The vertical singlet–triplet gap of 4-fluoropyridine, by partitioning

4-Fluoropyridine, C₅H₄FN, is the planar ring N–CH–CH–C(F)–CH–CH, numbered 1 to 6 in that order, with F7 on C4. The ring atoms lie on a circle in the yz plane, with z pointing from its centre to N1 and numbers increasing from +z towards +y, and outside bonds are radial. Its bonds, and their symmetric copies, are N1–C2 = 1.33, C2–C3 = 1.40, C3–C4 = 1.39, C4–F7 = 1.33 and C–H = 1.09 Å. Ĥ is the Coulomb Hamiltonian of 8 π electrons (42 more are frozen) in 7 orbitals: π₁² π₂² π₃² π₄² of Hartree–Fock (RHF) in cc-pVDZ, and the 3 virtual π combinations closest to the STO-3G space. Its rounded integrals define a finite-basis problem, not the continuum one. Energies are in mEh, with totals counted from E(RHF) = −345.569 Eh. The Fock levels are π₁ −710 (85% on F7), π₂ −546 (29% on N1), π₃ −381 (29% each on C4 and N1), π₄ −360 (26% each on C3 and C5), π₅ 205 (35% on C4), π₆ 212 (26% each on C2 and C6) and π₇ 437. Percentages are uncertified weights of orbitals on atoms and, below, of vectors in excitations i → a of the RHF determinant (only the largest are listed). The active orbitals are then relaxed to minimize the mean energy of the two states below (CASSCF), and keep their names.

Bound G = E(triplet) − E(singlet) between the lowest states of each spin in these orbitals (labels in C₂v), from growing sets of perturbatively selected configurations. Bounds are rounded outwards. Widths are taken from the printed bounds; other table entries, intermediate steps and diagnostics use unrounded values.

As an exception, the bounds on G come from the printed bounds on the two energies. The Ritz bound U is rounded up.

Each set starts from the heaviest configuration in its spin's lowest state, as found by an untimed diagonalization. The kept configurations give a Ritz bound U, with residual r. Replacing Ĥ's block among the others by anything smaller gives a lower bound, as a small Schur complement. Two choices are a flat floor q, and a scaled diagonal U + κ(D − U), with D each configuration's mean energy. The best q and κ are found from that whole block, and proved by Cholesky factorizations. For small r, the scaled bound is usually about U − e₂/κ, where e₂ = Σr²/(D − U) is the second-order correction.

The singlet (260 ¹A₁ states) starts from RHF's occupations. Its largest second-order terms are 16.4 (π₃ π₄ → π₅ π₆), 11.3 (π₄² → π₆²) and 11.0 (π₃² → π₅²). With a residual norm of 231.83 and q = 236, the flat bound is 119.31 − √(116.69² + 231.83²) ≈ −140.3.
kept | ms | U | ‖r‖ | q | flat bound | e₂ | κ | scaled bound | state that limits κ
1 | 29 | 2.7 | 232 | 236 | −140.3 | 71.7 | 0.35 | −130.5 | 17% π₂ → π₅
4 | 26 | −22.6 | 206 | 247 | −142.6 | 45.2 | 0.40 | −117.8 | 26% π₃² → π₅²
11 | 26 | −55.4 | 140 | 249 | −117.8 | 16.9 | 0.53 | −87.6 | 9.8% π₃² π₄² → π₅² π₆²
29 | 26 | −68.3 | 84.7 | 443 | −84.9 | 4.87 | 0.60 | −77.5 | 13% π₁ π₂ → π₆²
60 | 33 | −72.5 | 51.1 | 545 | −77.8 | 1.57 | 0.63 | −75.4 | 8.2% π₁ π₂ π₃ → π₅ π₆²
118 | 57 | −74.21 | 17.5 | 565 | −74.75 | 0.144 | 0.67 | −74.45 | 7.1% π₁ π₂ π₃ → π₆² π₇
With 60 kept, the scaled bound is 1.0 under the uncertified −74.382, and the flat one 3.4. Plain U − e₂ is no bound: with 1 kept it gives −69.0, above that −74.382.

The triplet (290 ³A₁ states) starts from π₄ → π₆. Left outside is a state that is 83% π₃ → π₅, too low for a useful κ. With a residual norm of 232.25 and q = 108, the flat bound is 142.08 − √(34.08² + 232.25²) ≈ −92.7.
kept | ms | U | ‖r‖ | q | flat bound | e₂ | κ | scaled bound | state that limits κ
1 | 20 | 176.2 | 232 | 108 | −92.7 | – | – | – | 83% π₃ → π₅
5 | 37 | 157.8 | 231 | 215 | −56.4 | 77.6 | 0.15 | −36.7 | 37% π₂ → π₅
19 | 39 | 107.0 | 160 | 221 | −36.5 | 28.5 | 0.26 | 2.5 | 33% π₂ → π₅
30 | 31 | 87.0 | 111 | 515 | 54.4 | 10.9 | 0.58 | 65.0 | 27% π₁ → π₅
66 | 38 | 78.2 | 74.1 | 534 | 63.6 | 4.08 | 0.62 | 70.1 | 31% π₁ → π₅
132 | 60 | 73.65 | 30.6 | 811 | 72.20 | 0.545 | 0.66 | 72.73 | 17% π₁ π₂ π₃ → π₅ π₆²
With 66 kept, the scaled bound is 2.9 under the uncertified 73.011, and the flat one 9.4. Plain U − e₂ is no bound: with 5 kept it gives 80.2, above that 73.011. Ignoring the signs outside the kept 66, as Gershgorin's discs do, would cut κ from 0.62 to −0.11.

Factorizations show that no other symmetry of either spin in this space falls below its bound. Row by row, with the better lower bound, G lies in [−95.4, 306.7], [−14.1, 275.6], [57.9, 194.6], [133.3, 164.5], [142.6, 153.6] and [146.94, 148.10]. The last is [3.998, 4.031] eV, with a width of 0.79% of the uncertified |G| = 147.4 mEh. In this space the singlet is lower, as row 3 is the first to show.